Casimir bounds for Fe₄ as a sulfide-bridged chain

Sites 1, 4 are Fe³⁺ (s = 5/2); sites 2, 3 are Fe²⁺ (s = 2). H = Σ J Sᵢ·Sⱼ over 3 bonds (model values, cm⁻¹):
J = 200 on 1–2, 3–4
J = 50 on 2–3
Bound E₀, the lowest of its 900 energies, by splitting H into solvable pieces.

Bounds are rounded outwards (lower ones down, upper ones up). Gaps, the slack and its shares come from the printed numbers.

If H is a sum of pieces, E₀ is at least the sum of their lowest eigenvalues. S(A) sums the spins on the sites A, so S(A)² = Σ s(s+1) + 2Σ Sᵢ·Sⱼ. Two such spins of sizes a and b, coupled to c (written a ⊗ b → c), have S(A)·S(B) = [c(c+1) − a(a+1) − b(b+1)]/2. Images are under (1 4)(2 3).

Minimizing each bond, E₀ ≥ −2×200×2×(5/2 + 1) − 50×2×(2 + 1) = −3100. That would need S₂·S(1,3) = −7 − 6 = −13, below its minimum −11.

A star is a site with some of its neighbours. A linear program shares the couplings among stars:
  25 S₂·S(1,3) ≥ −25×2×(9/2 + 1) = −275; likewise S₃·S(2,4)
  175 S₁·S₂ ≥ −175×2×(5/2 + 1) = −1225; likewise S₃·S₄
Pairs in several pieces get their full J: 175 + 25 = 200 on 1–2; 2×25 = 50 on 2–3 (and pairs equivalent by symmetry). So E₀ ≥ −2×275 − 2×1225 = −3000.

Any state's mean energy bounds E₀ from above. A collinear state with 2, 4 down satisfies every bond and gives −2×1000 − 200 = −2200. In a coupled state Sᵢ acts as gᵢS(A) (projection theorem), with g = 1 at first. Joining A to B adds the energy K times the product S(A)·S(B), where K = Σ J gᵢgⱼ over the bonds between them:
  S₁ with S₂, 5/2 ⊗ 2 → 1/2: product (0.75 − 8.75 − 6)/2 = −7, K = 200, energy −1400; g scales by (8.75 − 7)/0.75 = 7/3 and −4/3.
  S(1,2) with S₄, 1/2 ⊗ 5/2 → 2: product (6 − 0.75 − 8.75)/2 = −1.75, K = 0, energy 0; g scales by (0.75 − 1.75)/6 = −1/6 and 7/6.
  S(1,2,4) with S₃, 2 ⊗ 2 → 0: product (0 − 6 − 6)/2 = −6, K = 50×(2/9) + 200×(7/6) = 2200/9, energy −4400/3.
So E₀ ≤ −1400 − 4400/3 = −8600/3, with S = 0.

method | certified E₀ | relative gap to −2906.1
3 bonds | ≥ −3100.0 | 6.7%
+ 2 stars | ≥ −3000.0 | 3.2%
+ mixtures of S(A)², S(B)², S(A)·S(B) (<0.1 s) | ≥ −3000.0 | 3.2%
SDP, ⟨O†O⟩ ≥ 0 for O linear in the spins (4 moments, <0.1 s) | ≥ −3198.3 | 10%
SDP, O quadratic (17 moments, <0.1 s) | ≥ −2909.0 | 0.10%
collinear | ≤ −2200.0 | 24%
coupled | ≤ −2866.6 | 1.4%
diagonalization (blocks ≤ 20, <0.1 s) | −2906.2 to −2906.1 | 0

Uncertified ⟨Sᵢ·Sⱼ⟩, averaged over images, in the ground state (coupled state in brackets): −6.92 (−7.00) on 1–2, −2.79 (−1.33) on 2–3. The last split's slack, −2906.1 + 3000 = 93.9, divides among its pieces by how far their means in that state (from unrounded correlations) exceed their minima:
piece | mean | minimum | share with images
25 S₂·S(1,3) | −242.6 | −275 | 69%
175 S₁·S₂ | −1210.5 | −1225 | 31%

Diagonalization finds S = 0 for the ground state. It puts other total spins, led by 1, above −2849.9, so at least 56.2 cm⁻¹ higher.